Choosing N-representability conditions beyond P, Q and G: 9 electrons in 8 orbitals of Co(CN)(NH₂) with its C–N3 bond stretched to 2.05 Å

Co(CN)(NH₂), linear at the metal, with its C–N3 bond stretched from 1.17 to 2.05 Å. It lies in the yz plane. We keep 9 electrons in 8 localized ROHF/def2-SVP orbitals of the quartet, and freeze the other 40. Filled in the mean field: 1 = s(N3), 2 = px(N3), 3 = py(C). Half filled: 4 = d(Co), 5 = dxz(Co), 6 = d′(Co). Empty: 7 = px(C), 8 = py(N3).

H = Σ h_pq E_pq + ½ Σ (pq|rs)(E_pq E_rs − δ_qr E_ps), where E_pq = a_p†a_q + b_p†b_q, and a and b annihilate up and down electrons. Our bounds are for this finite model, defined by these rounded integrals, with h_pq = h_qp, (pq|rs) = (qp|rs) = (rs|pq) and all others zero. Repulsion integrals under 2 were replaced by their mean field. All energies are in millihartree.
h11 = −3600, h22 = −3157, h33 = −2567, h44 = −3463, h55 = −3492, h66 = −3366, h77 = −2599, h88 = −3190, h14 = 16, h16 = −15, h25 = −1, h27 = 85, h38 = −133, h46 = −34, h57 = 49
(11|11) = 707, (11|22) = 645, (11|33) = 236, (11|44) = 130, (11|55) = 130, (11|66) = 130, (11|77) = 238, (11|88) = 657, (22|22) = 663, (22|33) = 250, (22|44) = 136, (22|55) = 137, (22|66) = 136, (22|77) = 258, (22|88) = 608, (33|33) = 483, (33|44) = 260, (33|55) = 265, (33|66) = 263, (33|77) = 481, (33|88) = 269, (44|44) = 936, (44|55) = 897, (44|66) = 849, (44|77) = 270, (44|88) = 142, (55|55) = 948, (55|66) = 857, (55|77) = 277, (55|88) = 143, (66|66) = 923, (66|77) = 268, (66|88) = 142, (77|77) = 597, (77|88) = 267, (88|88) = 689
(12|12) = 126, (13|13) = 5, (17|17) = 4, (18|18) = 128, (23|23) = 2, (27|27) = 18, (28|28) = 33, (36|36) = 2, (37|37) = 25, (38|38) = 35, (45|45) = 22, (46|46) = 42, (56|56) = 40, (57|57) = 11, (78|78) = 3
(11|14) = 4, (11|16) = −4, (11|25) = −10, (11|27) = −70, (11|38) = 85, (11|57) = 9, (22|25) = −11, (22|27) = −68, (22|38) = 74, (22|57) = 10, (33|14) = −2, (33|16) = 2, (33|25) = 3, (33|27) = 29, (33|38) = −60, (33|57) = 19, (44|14) = −5, (44|16) = 5, (44|25) = 8, (44|27) = 15, (44|38) = −30, (44|46) = 26, (44|57) = −66, (55|14) = −5, (55|16) = 5, (55|25) = 8, (55|27) = 16, (55|38) = −32, (55|46) = 12, (55|57) = −70, (66|14) = −5, (66|16) = 5, (66|25) = 8, (66|27) = 15, (66|38) = −31, (66|46) = 25, (66|57) = −62, (77|14) = −2, (77|16) = 2, (77|25) = 4, (77|27) = 42, (77|38) = −62, (77|46) = −2, (77|57) = 27, (88|25) = −9, (88|27) = −59, (88|38) = 85, (88|57) = 10
(12|15) = −3, (12|17) = −22, (13|18) = 25, (23|28) = 7, (23|37) = 3, (23|78) = −2, (25|27) = 2, (25|38) = −3, (27|38) = −20, (27|57) = 2, (28|78) = −6, (35|37) = 2, (37|78) = −7, (38|57) = −3, (45|47) = −2, (45|56) = 7, (56|67) = −4

How cheaply can we bound the energy E of the lowest quartet to within 3? The variational 2-RDM (two-electron reduced density matrix) lower bound, or bootstrap, is a semidefinite program. Its unknowns are the one- and two-body moments (expectation values), and it minimizes ⟨H⟩ under conditions that the true state meets. The moments that it finds, the minimizer, need not be those of any state. They can be taken real, and averaged over spin rotations and the changes of orbitals' signs that leave H unchanged. For an open shell, averaging over rotations makes the program smaller but the bound weaker. We start with the sum rules ⟨N⟩ = 9, ⟨E_pq N⟩ = 9⟨E_pq⟩ and ⟨S²⟩ = 15/4, and with ⟨O†O⟩ ≥ 0 for every O that removes two electrons (the P condition), adds two (Q) or moves one (G). At each step we try further conditions, going on to larger ones, up to a limit, if none gains much. We shortlist them by their results, and from that list keep the cheapest that meets the target, or else the cheapest that gains at least half as much as the best.

For orbital 1, say, α1 = a1†a1, β1 = b1†b1, α1′ = 1 − α1, n1 = E11, m1 = 2 − n1, q1 = n1 − 1, S1 is its spin, and z1 and s1 project on zero and single occupation. A configuration lists the number of electrons in each orbital. The upper bound comes from a truncated configuration-interaction (CI) trial state, here CI in the configurations 21111111, 21211110, 22111101, 21112101, 22211100, 21212100, 21011112, 20011122, 22011102, 20111121, 20211120 and 21012102, at −17351.44. Its main configurations, with their weights rounded down, are 21111111 71.2%, 21211110 11.5%, 22111101 7.2%, 21112101 4.6%, 22211100 3.2%, 21212100 0.79%. We build several such states with the help of full CI, which is affordable here, and pick one with a small error. Full CI also guides the search, by showing how much is left to gain. Numbers are computed in floating point unless they are called proved. Proved bounds are rounded outwards. Unproved energies and gains can be off by 1 in their last digit, as we round them so that they add up. Working uses the printed numbers, an expectation value given without working uses the unrounded moments, and a 0 may be a small number rounded.

Step 1. P, Q and G give −17368.14, which leaves a gap of 16.70. We show a few of the moments, rounded, in units of 10⁻³. We mostly pick ones that differ a lot from the trial state's, or that a test below depends on.
moment | meaning | trial state | minimizer
q5 | excess electrons in dxz(Co) | 55 | 103
q4q5 | excess electrons in d(Co) times excess electrons in dxz(Co) | 0 | −25
S2·S5 | spin correlation of px(N3) and dxz(Co) | 181 | 131
S3·S6 | spin correlation of py(C) and d′(Co) | −149 | 199
S5·S7 | spin correlation of dxz(Co) and px(C) | −268 | −532
E75 | an electron from dxz(Co) to px(C) | 228 | 309
E83 | an electron from py(C) to py(N3) | 340 | 393
Against the trial state, the minimizer changes the terms of H that move no electrons by +14.5. Among the others, it saves most on moving an electron from dxz(Co) to px(C) (−19.0), then an electron from py(C) to py(N3) (−15.9).

Erdahl's T1 condition is ⟨O†O + OO†⟩ ≥ 0 for any sum O of products of three annihilators. The three-body terms cancel. T2 is like T1, but for products of a creator followed by two annihilators. The negative eigenvalues of the whole T1 matrix, over spin orbitals, add up to −2857 in those units, with most weight on products of the orbitals 368 (8%), 367 (8%), 356 (7%) and 236 (6%). Those of T2 add up to −12522, led by 7†57 (3%), 3†38 (2%), 5†57 (2%) and 3†56 (2%).

To find the numbered tests, we scan thousands of simple inequalities at the minimizer, and pick a few that it breaks, favouring short ones with a large estimated gain. For contrast, we sometimes add one that it meets.

(1) X = q4 + q5 + q6, the electrons in d(Co), dxz(Co) and d′(Co) less 3, takes integer values, so X² ≥ X.
⟨X⟩ = ⟨q4 + q5 + q6⟩ = 14 + 103 + 0 = 117
⟨X²⟩ = ⟨3 − s4 − s5 − s6 + 2 q4q5 + 2 q4q6 + 2 q5q6⟩ = 3000 − 986 − 890 − 999 + 2(−25) + 2(0) + 2(0) = 75
⟨½X(X − 1)⟩ = ½(75) − ½(117) = −21, which is impossible. The trial state gives 0.

(2) An odd number of electrons in px(N3), dxz(Co) and px(C) leaves a net spin. With Y = q2 + q5 + q7 and T = S2 + S5 + S7, Y + 2Tz is odd, so its square is at least 1, and averaging over rotations gives 3Y² + 4T² ≥ 3.
⟨Y²⟩ = ⟨3 − s2 − s5 − s7 + 2 q2q5 + 2 q2q7 + 2 q5q7⟩ = 3000 − 884 − 890 − 779 + 2(16) + 2(−124) + 2(−110) = 11
⟨T²⟩ = ⟨¾ s2 + ¾ s5 + ¾ s7 + 2 S2·S5 + 2 S2·S7 + 2 S5·S7⟩ = ¾(884) + ¾(890) + ¾(779) + 2(131) + 2(−284) + 2(−532) ≈ 545
⟨3Y² + 4T² − 3⟩ = 3(11) + 4(545) − 3000 = −787, which is impossible. The trial state gives 1188. Mixing in 787/1975 ≈ 40% of the trial state would repair it, so alone it can close at most that much of the gap.

Braces limit O to some orbitals. Three sets in braces give the orbitals for each of O's three factors. Doublet or quartet limits O to that spin. We can ask that a few orbitals have a positive reduced density matrix, with only the electron numbers and spins that the other orbitals can complete. Its higher moments are new unknowns, shared with any other condition on those orbitals.
A condition's cost is its number of Lagrange multipliers: one for an equation or inequality, and r(r + 1)/2 for each spin block with r rows, which makes 6304 for P, Q and G. Its least eigenvalue is that of its matrix at the current minimizer, in the moments' units, with a row for each distinct product of operators. Its gain is the rise in the bound when we add it and solve again. A density matrix has a row for each allowed state. Higher moments are chosen to make the least eigenvalue as large as possible, even where kept conditions share them.
To search for good orbitals for a type of condition, we estimate the gains of many choices, solve with up to three of the most promising, and list the best. Other candidates may just take the orbitals of a numbered test. In all we solve with 12 conditions, and list 7.
condition | cost | least eigenvalue | gain
(1) alone | 1 | – | 1.37
(2) alone | 1 | – | 0.20
T2 on {5,6,7} | 423 | −60 | 1.03
quartet T2 on {2,3,7,8}†{2,5,7,8}{3,5,7,8} | 820 | −77 | 2.94
T1 on {2,3,6,7,8} | 875 | −109 | 3.68
density matrix of {3,5,6,7} | 878 | −3.5 | 3.79
T2 on {2,3,5,6,7}†{5}{2,3,6,7} | 1030 | −100 | 2.39
We keep quartet T2 on {2,3,7,8}†{2,5,7,8}{3,5,7,8}, and the gap falls to 13.76.

Step 2. The unit is now 10⁻⁴.
moment | meaning | trial state | minimizer
q5 | excess electrons in dxz(Co) | 547 | 1005
q4q5 | excess electrons in d(Co) times excess electrons in dxz(Co) | 0 | −225
S3·S6 | spin correlation of py(C) and d′(Co) | −1492 | 2075
S6·S8 | spin correlation of d′(Co) and py(N3) | 1494 | −822
E75 | an electron from dxz(Co) to px(C) | 2283 | 3035

The negative eigenvalues of T1 add up to −28403, led by 346 (9%), 367 (9%), 358 (6%) and 468 (6%). Those of T2 add up to −128132, led by 7†57 (2%), 3†38 (2%), 6†34 (2%) and 6†37 (2%).

(3) X = q4 + q5, the electrons in d(Co) and dxz(Co) less 2, takes integer values, so X² ≥ X.
⟨X⟩ = ⟨q4 + q5⟩ = 131 + 1005 = 1136
⟨X²⟩ = ⟨2 − s4 − s5 + 2 q4q5⟩ = 20000 − 9865 − 8949 + 2(−225) = 736
⟨½X(X − 1)⟩ = ½(736) − ½(1136) = −200, which is impossible. The trial state gives 0.

(4) This tests the spins and occupations of py(C), d′(Co) and px(C) with the T2 operators u = b6†b3a7, v = a6†a3a7 and w = b6†a3b7, writing (u,v) for ⟨u†v + vu†⟩.
(u,u) = ⟨β3β6′α7 + β3′β6α7′⟩ = ⟨¼ − ¼ q3q6 + ¼ q3q7 − ¼ q6q7 − ⅓ S3·S6 − ⅓ S3·S7 + ⅓ S6·S7⟩ = 2500 − ¼(0) + ¼(−556) − ¼(12) − ⅓(2075) − ⅓(1701) + ⅓(−2859) ≈ 146
(v,v) = ⟨α3α6′α7 + α3′α6α7′⟩ = ⟨¼ − ¼ q3q6 + ¼ q3q7 − ¼ q6q7 − ⅓ S3·S6 + ⅓ S3·S7 − ⅓ S6·S7⟩ = 2500 − ¼(0) + ¼(−556) − ¼(12) − ⅓(2075) + ⅓(1701) − ⅓(−2859) ≈ 3186
(w,w) = ⟨α3β6′β7 + α3′β6β7′⟩ = ⟨¼ − ¼ q3q6 + ¼ q3q7 − ¼ q6q7 + ⅓ S3·S6 − ⅓ S3·S7 − ⅓ S6·S7⟩ = 2500 − ¼(0) + ¼(−556) − ¼(12) + ⅓(2075) − ⅓(1701) − ⅓(−2859) ≈ 3436
(u,v) = ⟨a3†b6†b3a6⟩ = ⟨−⅔ S3·S6⟩ = −⅔(2075) ≈ −1383
(u,w) = ⟨−a3†b7†b3a7⟩ = ⟨⅔ S3·S7⟩ = ⅔(1701) = 1134
(v,w) = ⟨a6†b7†b6a7⟩ = ⟨−⅔ S6·S7⟩ = −⅔(−2859) = 1906
For O = 2u + v − w, (O,O) = 4(146) + 3186 + 3436 + 4(−1383) − 4(1134) − 2(1906) = −6674, which is impossible. The trial state gives 9518. So alone it can close at most 6674/16192 ≈ 41% of the gap.

(5) An odd number of electrons in dxz(Co) leaves a net spin. With Y = 2 q4 + q5 and T = 2 S1 + S5, Y + 2Tz is odd, so 3Y² + 4T² ≥ 3.
⟨Y²⟩ = ⟨5 − 4 s4 − s5 + 4 q4q5⟩ = 50000 − 4(9865) − 8949 + 4(−225) = 691
⟨T²⟩ = ⟨3 s1 + ¾ s5 + 4 S1·S5⟩ = 3(0) + ¾(8949) + 4(−2) ≈ 6704
⟨3Y² + 4T² − 3⟩ = 3(691) + 4(6704) − 30000 = −1111, which is impossible. The trial state gives 0.

We solve with 14 conditions, and list 10.
condition | cost | least eigenvalue | gain
(4) alone | 1 | – | 0.53
(5) alone | 1 | – | 0.12
(3) alone | 1 | – | 0.56
T2 on {6}†{3}{7} | 4 | −1120 | 0.57
density matrix of {3,5,8} | 104 | −93 | 0.87
density matrices of all pairs | 420 | −25 | 1.10
T2 on {3,5,8} | 423 | −967 | 0.69
T2 on {5,6,7}†{3,8}{2,3,7} | 681 | −1257 | 2.08
quartet T2 on {3,5,7,8}†{2,5,7,8}{3,5,7,8} | 820 | −383 | 0.50
T1 on {2,3,5,7,8} | 875 | −918 | 3.86
We keep T2 on {5,6,7}†{3,8}{2,3,7}, and the gap falls to 11.68.

Step 3.
moment | meaning | trial state | minimizer
q4q5 | excess electrons in d(Co) times excess electrons in dxz(Co) | 0 | −243
S3·S4 | spin correlation of py(C) and d(Co) | −1543 | 531
S3·S6 | spin correlation of py(C) and d′(Co) | −1492 | 541
S5·S7 | spin correlation of dxz(Co) and px(C) | −2681 | −4834
E75 | an electron from dxz(Co) to px(C) | 2283 | 3134

The negative eigenvalues of T1 add up to −17008, led by 348 (13%), 234 (6%), 347 (6%) and 457 (4%). Those of T2 add up to −79596, led by 7†57 (4%), 4†38 (3%), 8†34 (2%) and 5†57 (2%).

(6) X = 2 q4 + q5 takes integer values, so X² ≥ X.
⟨X⟩ = ⟨2 q4 + q5⟩ = 2(116) + 1066 = 1298
⟨X²⟩ = ⟨5 − 4 s4 − s5 + 4 q4q5⟩ = 50000 − 4(9881) − 8871 + 4(−243) = 633
⟨½X(X − 1)⟩ = ½(633) − ½(1298) = −332.5, which is impossible. The trial state gives 0.

(7) While px(C) holds one electron, the other orbitals have spin 1 or 2, to make 3/2 in all. Then S7·S = ½(S² + S7² − (S − S7)²) is 5/4 or −¾. So S7·S ≥ −¾ s7.
⟨S7·S⟩ = ⟨¾ s7 + S1·S7 + S2·S7 + S3·S7 + S4·S7 + S5·S7 + S6·S7 + S7·S8⟩ = ¾(7935) + 0 + (−2069) + 1454 + (−3623) + (−4834) + (−2475) + (−1982) ≈ −7578
⟨¾ s7 + S7·S⟩ = ¾(7935) + (−7578) ≈ −1627, which is impossible. The trial state gives 950. So alone it can close at most 1627/2577 ≈ 63% of the gap.

We solve with 14 conditions, and list 9.
condition | cost | least eigenvalue | gain
(7) alone | 1 | – | 0.13
(7) for every choice of orbitals | 8 | – | 0.14
density matrix of {4,5} | 15 | −26 | 0.57
T2 on {1,8} | 39 | −0.92 | 0.00
(6) for every choice of orbitals | 56 | – | 0.45
density matrix of {4,5,7} | 104 | −24 | 0.97
quartet T2 on {4,5,7,8}†{2,5,7,8}{4,5,7,8} | 820 | −530 | 0.29
T1 on {2,3,5,7,8} | 875 | −350 | 2.67
T2 on {2,4,5,7,8}†{3,8}{3,5,8} | 940 | −1112 | 1.34
We keep T1 on {2,3,5,7,8}, and the gap falls to 9.01.

Step 4.
moment | meaning | trial state | minimizer
S3·S4 | spin correlation of py(C) and d(Co) | −1543 | 978
S3·S6 | spin correlation of py(C) and d′(Co) | −1492 | 466
S4·S7 | spin correlation of d(Co) and px(C) | −1942 | −3946
S5·S7 | spin correlation of dxz(Co) and px(C) | −2681 | −4228
E75 | an electron from dxz(Co) to px(C) | 2283 | 2870
Against the trial state, the minimizer changes the terms of H that move no electrons by +6.2. Among the others, it saves most on moving an electron from dxz(Co) to px(C) (−12.8), then an electron from py(C) to py(N3) (−4.2).

The negative eigenvalues of T1 add up to −13911, led by 348 (19%), 347 (13%), 234 (11%) and 345 (8%). Those of T2 add up to −69447, led by 4†38 (4%), 7†57 (3%), 3†48 (3%) and 8†34 (3%).

(8) The spin of px(C) can't pair fully with px(N3), d(Co) and dxz(Co) at once. They have spin j ≤ 3/2, and its product with a spin ½ is at least −(j + 1)/2. So S7·(S2 + S4 + S5) ≥ −(5/4) s7.
⟨(5/4) s7 + S2·S7 + S4·S7 + S5·S7⟩ = (5/4)(7891) + (−3247) + (−3946) + (−4228) ≈ −1557, which is impossible. The trial state gives 1903. So alone it can close at most 1557/3460 ≈ 45% of the gap.

T2′ extends T2 by letting each of its two squares add its own single annihilators, on any of the same orbitals, to O.
We solve with 27 conditions, and list 12. From a long list like this one we also drop some at random, but never the best of all.
condition | cost | least eigenvalue | gain
(8) alone | 1 | – | 0.15
T2 on {2,4}†{3}{4,8} | 46 | −1287 | 0.24
T2 on {5,6,7} | 423 | −302 | 0.22
density matrix of {1,4,5,7} | 878 | −5.3 | 0.76
density matrix of {2,4,5,7} | 878 | −12 | 1.49
T2 on {2,4,5,7,8}†{3,8}{3,5,8} | 940 | −1288 | 0.25
density matrices of {1,4,5,7} and {2,3,4,8} | 1756 | −38 | 1.57
T1 on {2,3,4,5,6,8} | 2695 | −1332 | 0.86
T2 on {2,3,4,5,8} | 9150 | −1906 | 0.29
T2′ on {2,3,4,5,8}†{2,4,5,7}{3,4,7,8} | 13773 | −2493 | 1.70
all of T1 | 15792 | −1334 | 1.94
T2 on {2,3,5,6,7,8} | 27531 | −600 | 2.57
We keep the density matrix of {2,4,5,7}, and the gap falls to 7.52.

Step 5.
moment | meaning | trial state | minimizer
q6q7 | excess electrons in d′(Co) times excess electrons in px(C) | 0 | 97
S3·S4 | spin correlation of py(C) and d(Co) | −1543 | 1172
S3·S6 | spin correlation of py(C) and d′(Co) | −1492 | 267
E75 | an electron from dxz(Co) to px(C) | 2283 | 2545
E75q6 | an electron from dxz(Co) to px(C), times excess electrons in d′(Co) | 0 | −265

The negative eigenvalues of T2 add up to −58788, led by 4†38 (4%), 2†34 (3%), 3†34 (3%) and 8†34 (3%).

(9) This tests the amplitude for moving an electron from dxz(Co) to px(C) with the T2 operators u = b7†a6b6 and v = b5†a6b6.
(u,u) = ⟨α6β6β7′ + α6′β6′β7⟩ = ⟨½ − ½ s6 − ½ q6q7⟩ = 5000 − ½(9944) − ½(97) = −20.5, which is already impossible
(v,v) = ⟨β5′α6β6 + β5α6′β6′⟩ = ⟨½ − ½ s6 − ½ q5q6⟩ = 5000 − ½(9944) − ½(−115) = 85.5
(u,v) = ⟨b7†b5 − b7†b5α6 − b7†b5β6⟩ = ⟨−½ E75q6⟩ = −½(−265) = 132.5
For O = 2u − v, (O,O) = 4(−20.5) + 85.5 − 4(132.5) = −526.5, which is impossible. The trial state gives 0.

(10) Let T = S2 + S6 + S7, the spin of px(N3), d′(Co) and px(C), and X = s2 + s6 + s7 − 2. If all are singly occupied, X = 1 and a spin is left over, so T² ≥ ¾. Otherwise X ≤ 0. So T² ≥ ¾X.
⟨T² − ¾X⟩ = ⟨3/2 + 2 S2·S6 + 2 S2·S7 + 2 S6·S7⟩ = 15000 + 2(275) + 2(−3721) + 2(−2167) = 3774, so it holds. The trial state gives 6676.

We solve with 9 conditions, and list 8.
condition | cost | least eigenvalue | gain
T2 on {5,7}†{6}{6} | 3 | −110 | 0.25
(10) for every choice of orbitals | 56 | – | 0.00
density matrix of {5,6,7} | 104 | −14 | 0.57
density matrices of all pairs | 420 | −14 | 0.29
density matrix of {5,6,7,8} | 878 | −6.1 | 0.76
T2 on {3,5,6,7,8} | 9150 | −320 | 0.76
T2 on {2,4,5,7,8}†{3,4,5,7}{2,3,4,5,7,8} | 15365 | −1110 | 0.86
T2 on {2,3,5,6,7,8} | 27531 | −446 | 2.16
We keep T2 on {2,3,5,6,7,8}, and the gap falls to 5.36.

Step 6.
moment | meaning | trial state | minimizer
q3q8 | excess electrons in py(C) times excess electrons in py(N3) | −1670 | −1877
S3·S4 | spin correlation of py(C) and d(Co) | −1543 | 906
S4·S7 | spin correlation of d(Co) and px(C) | −1942 | −2910
E83 | an electron from py(C) to py(N3) | 3397 | 3847
E72E83 | electrons from px(N3) to px(C) and from py(C) to py(N3) | 2397 | 3760

The negative eigenvalues of T1 add up to −10610, led by 348 (15%), 234 (13%), 347 (12%) and 345 (10%). Those of T2 add up to −44438, led by 4†38 (4%), 3†34 (4%), 2†34 (3%) and 3†24 (3%).

(11) This tests the spins and occupations of py(C), d(Co) and py(N3) with the T2 operators u = a4†a3a8, v = b4†a3b8 and w = b4†b3a8.
(u,u) = ⟨α3α4′α8 + α3′α4α8′⟩ = ⟨¼ − ¼ q3q4 + ¼ q3q8 − ¼ q4q8 − ⅓ S3·S4 + ⅓ S3·S8 − ⅓ S4·S8⟩ = −57, which is already impossible
(v,v) = ⟨α3β4′β8 + α3′β4β8′⟩ = ⟨¼ − ¼ q3q4 + ¼ q3q8 − ¼ q4q8 + ⅓ S3·S4 − ⅓ S3·S8 − ⅓ S4·S8⟩ = 3592
(w,w) = ⟨β3β4′α8 + β3′β4α8′⟩ = ⟨¼ − ¼ q3q4 + ¼ q3q8 − ¼ q4q8 − ⅓ S3·S4 − ⅓ S3·S8 + ⅓ S4·S8⟩ = 3513
(u,v) = ⟨a4†b8†b4a8⟩ = ⟨−⅔ S4·S8⟩ = −525
(u,w) = ⟨a3†b4†b3a4⟩ = ⟨−⅔ S3·S4⟩ = −604
(v,w) = ⟨−a3†b8†b3a8⟩ = ⟨⅔ S3·S8⟩ = −3045
For O = 2u + v + w, (O,O) = 4(−57) + 3592 + 3513 + 4(−525) + 4(−604) + 2(−3045) = −3729, which is impossible. The trial state gives 3791. So alone it can close at most 3729/7520 ≈ 50% of the gap.

We solve with 6 conditions, and list 5.
condition | cost | least eigenvalue | gain
(11) alone | 1 | – | 0.20
(11) with any coefficients | 6 | −623 | 0.20
density matrix of {2,3,4,8} | 878 | −26 | 0.66
all of T1 | 15792 | −936 | 0.69
quartet T2 | 25200 | −382 | 0.19
We keep the density matrix of {2,3,4,8}, and the gap falls to 4.70.

Step 7.
moment | meaning | trial state | minimizer
q5 | excess electrons in dxz(Co) | 547 | 637
q5q6 | excess electrons in dxz(Co) times excess electrons in d′(Co) | 0 | −57
S3·S4 | spin correlation of py(C) and d(Co) | −1543 | −516
S3·S6 | spin correlation of py(C) and d′(Co) | −1492 | −912
E72E83 | electrons from px(N3) to px(C) and from py(C) to py(N3) | 2397 | 3567
Against the trial state, the minimizer changes the terms of H that move no electrons by +6.5. Among the others, it saves most on moving two electrons from px(N3) and py(C) to px(C) and py(N3) (−4.7), then an electron from py(C) to py(N3) (−3.1), then a pair from s(N3) to py(N3) (−2.8).

The negative eigenvalues of T1 add up to −9286, led by 348 (9%), 344 (7%), 368 (7%) and 366 (7%). Those of T2 add up to −34668, led by 3†38 (3%), 6†34 (3%), 4†36 (2%) and 4†38 (2%).

(12) X = 2 q4 + q5 + q6 takes integer values, so X² ≥ X.
⟨X⟩ = ⟨2 q4 + q5 + q6⟩ = 2(18) + 637 + 54 = 727
⟨X²⟩ = ⟨6 − 4 s4 − s5 − s6 + 4 q4q5 + 4 q4q6 + 2 q5q6⟩ = 60000 − 4(9982) − 9350 − 9942 + 4(−2) + 4(−13) + 2(−57) = 606
⟨½X(X − 1)⟩ = ½(606) − ½(727) = −60.5, which is impossible. The trial state gives 0.

We solve with 7 conditions, and list 6.
condition | cost | least eigenvalue | gain
density matrix of {4,5,6} | 104 | −1.9 | 0.46
density matrices of all pairs | 420 | −6.0 | 0.14
density matrix of {4,5,6,7} | 878 | −2.6 | 0.57
quartet T2 on {1,3,4,5,6,7}†{1,3,4,5,6,7,8}{2,3,4,5,6,7,8} | 14196 | −133 | 0.07
all of T1 | 15792 | −799 | 0.33
T2 on {2,3,4,5,7,8} | 27531 | −209 | 0.19
We keep the density matrix of {4,5,6}, and the gap falls to 4.24.

Step 8.
moment | meaning | trial state | minimizer
z1 | s(N3) empty | 0 | 12
S3·S4 | spin correlation of py(C) and d(Co) | −1543 | −538
S3·S6 | spin correlation of py(C) and d′(Co) | −1492 | −1002
E61E14 | electrons from s(N3) to d′(Co) and from d(Co) to s(N3) | 0 | −18
E72E83 | electrons from px(N3) to px(C) and from py(C) to py(N3) | 2397 | 3539

The negative eigenvalues of T2 add up to −31647, led by 3†38 (3%), 6†34 (2%), 4†38 (2%) and 4†36 (2%).

(13) This tests the amplitude for moving an electron from d(Co) to d′(Co) with the T2 operators u = b1†a1a4 and v = b1†a1a6.
(u,u) = ⟨α1β1′α4 + α1′β1α4′⟩ = ⟨½ m1 − z1 + ⅔ S1·S4⟩ = ½(23) − 12 + ⅔(−2) ≈ −1.8, which is already impossible
(v,v) = ⟨α1β1′α6 + α1′β1α6′⟩ = ⟨½ m1 − z1 + ⅔ S1·S6⟩ = ½(23) − 12 + ⅔(−4) ≈ −3.2, which is already impossible
(u,v) = ⟨−a6†a4α1′ + a6†a4β1′⟩ = ⟨⅙ E64m1 − ⅓ E61E14⟩ = ⅙(−5) − ⅓(−18) ≈ 5.2
For O = u − v, (O,O) = −1.8 + (−3.2) − 2(5.2) = −15.4, which is impossible. The trial state gives 0.

We solve with 8 conditions, and list 6.
condition | cost | least eigenvalue | gain
(13) alone | 1 | – | 0.02
T2 on {1}†{1}{4,6} | 13 | −7.2 | 0.02
density matrix of {4,5,6,7} | 878 | −2.7 | 0.11
density matrix of {1,2,4,6} | 878 | −8.0 | 0.08
T2 on {1,4,6}†{1,4,6}{2,3,5,7,8} | 5130 | −630 | 0.16
quartet T2 on {1,4,5,6}†{1,3,4,5,6,7,8}{2,3,4,5,6,7,8} | 6328 | −9.7 | 0.07
The last addition has cut the gain of the density matrix of {4,5,6,7} from 0.57 to 0.11. We keep the density matrix of {4,5,6,7}, and the gap falls to 4.13.

We stop here, at our limit of eight steps.

These eight additions cost 32645, and fall short of the target. Leaving out each addition in turn would lose 0.00, 0.00, 0.01, 0.10, 1.90, 0.41, 0.00 and 0.11. For comparison, P, Q and G would leave 7.33 with all of T1 at a cost of 15792, or 4.19 with all of T2′ at a cost of 164856.

For the member of the multiplet with Sz = S, which S₊ annihilates, instead of the average over rotations, P, Q and G alone would cost 18200 and leave an energy gap of 6.50.

For the conditions that we kept, the Lagrange multipliers write H as a constant plus terms with nonnegative expectation values (a sum-of-squares certificate, too long to print). Rounding them and the trial state, checking in exact arithmetic and rounding the result outwards proves −17355.58 ≤ E ≤ −17351.44.
Evaluating the certificate in the trial state shows where the remaining gap is, rounded so as to add up: 0.10 in P, 1.24 in Q, 0.52 in G, 0.14 in T1 on {2,3,5,7,8}, 0.13 in the density matrix of {2,4,5,7}, 1.32 in T2 on {2,3,5,6,7,8}, 0.57 in the density matrix of {2,3,4,8} and 0.11 in the density matrix of {4,5,6,7}. The other conditions have under 0.01 each. Full CI gives −17352.53, so 1.09 of the gap is the trial state's own error.